Casimir bounds for Fe₈Ni as a ring of 9

Sites 1…8 are Fe³⁺ (s = 5/2); site 9 is Ni²⁺ (s = 1). H = Σ J Sᵢ·Sⱼ over 9 bonds (model values, cm⁻¹):
J = 20 on 1–2, 2–3, 3–4, 4–5, 5–6, 6–7, 7–8
J = 16 on 1–9, 8–9
Bound E₀, the lowest of its 5,038,848 energies, by splitting H into solvable pieces.

Bounds are rounded outwards (lower ones down, upper ones up). Gaps, the slack and its shares come from the printed numbers.

If H is a sum of pieces, E₀ is at least the sum of their lowest eigenvalues. S(A) sums the spins on the sites A, so S(A)² = Σ s(s+1) + 2Σ Sᵢ·Sⱼ. Two such spins of sizes a and b, coupled to c (written a ⊗ b → c), have S(A)·S(B) = [c(c+1) − a(a+1) − b(b+1)]/2. Images are under (1 8)(2 7)(3 6)(4 5).

Minimizing each bond, E₀ ≥ −7×20×(5/2)×(5/2 + 1) − 2×16×1×(5/2 + 1) = −1337. That would need S₂·S(1,3) = −2×8.75 = −17.5, below its minimum −15.

A star is a site with some of its neighbours. A linear program shares the couplings among stars:
  10 S₁·S(2,9) ≥ −10×(5/2)×(7/2 + 1) = −112.5; likewise S₈·S(7,9)
  10 S₂·S(1,3) ≥ −10×(5/2)×(5 + 1) = −150; likewise S₇·S(6,8)
  10 S₃·S(2,4) ≥ −10×(5/2)×(5 + 1) = −150; likewise S₆·S(5,7)
  10 S₄·S(3,5) ≥ −10×(5/2)×(5 + 1) = −150; likewise S₅·S(4,6)
  6 S₉·S(1,8) ≥ −6×1×(5 + 1) = −36
Pairs in several pieces get their full J: 2×10 = 20 on 1–2, 2–3, 3–4, 4–5; 10 + 6 = 16 on 1–9 (and pairs equivalent by symmetry). So E₀ ≥ −2×112.5 − 2×150 − 2×150 − 2×150 − 36 = −1161.

S(A)², S(B)² and S(A)·S(B) commute, so mixed pieces are solvable too, bonded or not:
  −2 S₁·S(3,8) + 1.25 S(3,8)² is least at 5/2 ⊗ 2 → 9/2: −2×5 + 1.25×6 = −2.5 [2 images]
  10 S₂·S(1,3) + S(1,3)² is least at 5/2 ⊗ 5 → 5/2: 10×(−15) + 30 = −120 [2 images]
  10 S₃·S(2,4) + 2.5 S(2,4)² is least at 5/2 ⊗ 5 → 5/2: 10×(−15) + 2.5×30 = −75 [2 images]
  −2.5 S₃·S(7,8) + 5 S(7,8)² is least at 5/2 ⊗ 0 → 5/2: −2.5×0 + 5×0 = 0 [2 images]
  −5 S₄·S(2,6) + 1.25 S(2,6)² is least at 5/2 ⊗ 5 → 15/2: −5×12.5 + 1.25×30 = −25 [2 images]
  10 S₄·S(3,5) + 2.5 S(3,5)² is least at 5/2 ⊗ 5 → 5/2: 10×(−15) + 2.5×30 = −75 [2 images]
  16 S₉·S(1,8) + 2 S(1,8)² is least at 1 ⊗ 4 → 3: 16×(−5) + 2×20 = −40
Pairs in several pieces get their full J: 2×10 = 20 on 1–2, 2–3, 3–4, 4–5; 2 − 2 = 0 on 1–3; 2.5 − 2.5 = 0 on 1–6, 2–6; 4 − 2×2 = 0 on 1–8; 5 − 5 = 0 on 2–4, 3–5 (and pairs equivalent by symmetry). Subtract the squares' s(s+1) terms, 58×8.75 = 507.5. So E₀ ≥ −2×2.5 − 2×120 − 2×75 − 2×25 − 2×75 − 40 − 507.5 = −1142.5.

Any state's mean energy bounds E₀ from above. A collinear state with 2, 4, 6, 8 down frustrates 1–9 and gives −7×125 − 40 + 40 = −875. In a coupled state Sᵢ acts as gᵢS(A) (projection theorem), with g = 1 at first. Joining A to B adds the energy K times the product S(A)·S(B), where K = Σ J gᵢgⱼ over the bonds between them:
  Align S(1,3) to 5: g = 1/2.
  S(1,3) with S₂, 5 ⊗ 5/2 → 5/2: product (8.75 − 30 − 8.75)/2 = −15, K = 2×20×(1/2) = 20, energy −300; g scales by (30 − 15)/8.75 = 12/7 and −5/7.
  S₈ with S₉, 5/2 ⊗ 1 → 3/2: product (3.75 − 8.75 − 2)/2 = −3.5, K = 16, energy −56; g scales by (8.75 − 3.5)/3.75 = 7/5 and −2/5.
  S₇ with S(8,9), 5/2 ⊗ 3/2 → 1: product (2 − 8.75 − 3.75)/2 = −5.25, K = 20×(7/5) = 28, energy −147; g scales by (8.75 − 5.25)/2 = 7/4 and −3/4.
  S(1,2,3) with S₅, 5/2 ⊗ 5/2 → 5: product (30 − 8.75 − 8.75)/2 = 6.25, K = 0, energy 0; g scales by 1/2 and 1/2.
  S(1,2,3,5) with S₄, 5 ⊗ 5/2 → 5/2: product (8.75 − 30 − 8.75)/2 = −15, K = 20×(3/7) + 20×(1/2) = 130/7, energy −1950/7; g scales by (30 − 15)/8.75 = 12/7 and −5/7.
  S(1…5) with S(7,8,9), 5/2 ⊗ 1 → 7/2: product (15.75 − 8.75 − 2)/2 = 2.5, K = 16×(3/10)×(36/49) = 864/245, energy 432/49; g scales by (8.75 + 2.5)/15.75 = 5/7 and 2/7.
  S(1…5,7,8,9) with S₆, 7/2 ⊗ 5/2 → 1: product (2 − 15.75 − 8.75)/2 = −11.25, K = 20×(30/49) + 20×(1/2) = 1090/49, energy −24525/98.
So E₀ ≤ −300 − 56 − 147 − 1950/7 + 432/49 − 24525/98 < −1023.0, with S = 1.

method | certified E₀ | relative gap to −1077.5
9 bonds | ≥ −1337.0 | 24%
+ 9 stars | ≥ −1161.0 | 7.7%
13 pieces as above | ≥ −1142.5 | 6.0%
best mixed pieces found (1 s) | ≥ −1123.7 | 4.3%
SDP, ⟨O†O⟩ ≥ 0 for O linear in the spins (20 moments, <0.1 s) | ≥ −1289.7 | 20%
SDP, O quadratic (366 moments, 0.6 s) | ≥ −1084.7 | 0.67%
collinear | ≤ −875.0 | 19%
coupled | ≤ −1023.0 | 5.1%
matrix-product state (80 multiplets kept, S = 1, 3 s) | ≤ −1077.5 | 0

Uncertified ⟨Sᵢ·Sⱼ⟩, averaged over images, in the matrix-product state (coupled state in brackets): −7.48 (−7.43) on 1–2, −2.35 (−1.47) on 1–9, −6.92 (−6.56) on 2–3, −7.16 (−6.66) on 3–4, −6.99 (−7.50) on 4–5. The last split's slack, −1077.5 + 1142.5 = 65, divides among its pieces by how far their means in that state (from unrounded correlations) exceed their minima:
piece | mean | minimum | share with images
−2.5 S₃·S(7,8) + 5 S(7,8)² | 10.4 | 0 | 32%
−2 S₁·S(3,8) + 1.25 S(3,8)² | 5.1 | −2.5 | 23%
10 S₂·S(1,3) + S(1,3)² | −116.0 | −120 | 12%
−5 S₄·S(2,6) + 1.25 S(2,6)² | −21.7 | −25 | 10%
10 S₃·S(2,4) + 2.5 S(2,4)² | −72.0 | −75 | 9%
10 S₄·S(3,5) + 2.5 S(3,5)² | −72.5 | −75 | 8%
16 S₉·S(1,8) + 2 S(1,8)² | −36.5 | −40 | 5%
Rounding makes the shares total 99%.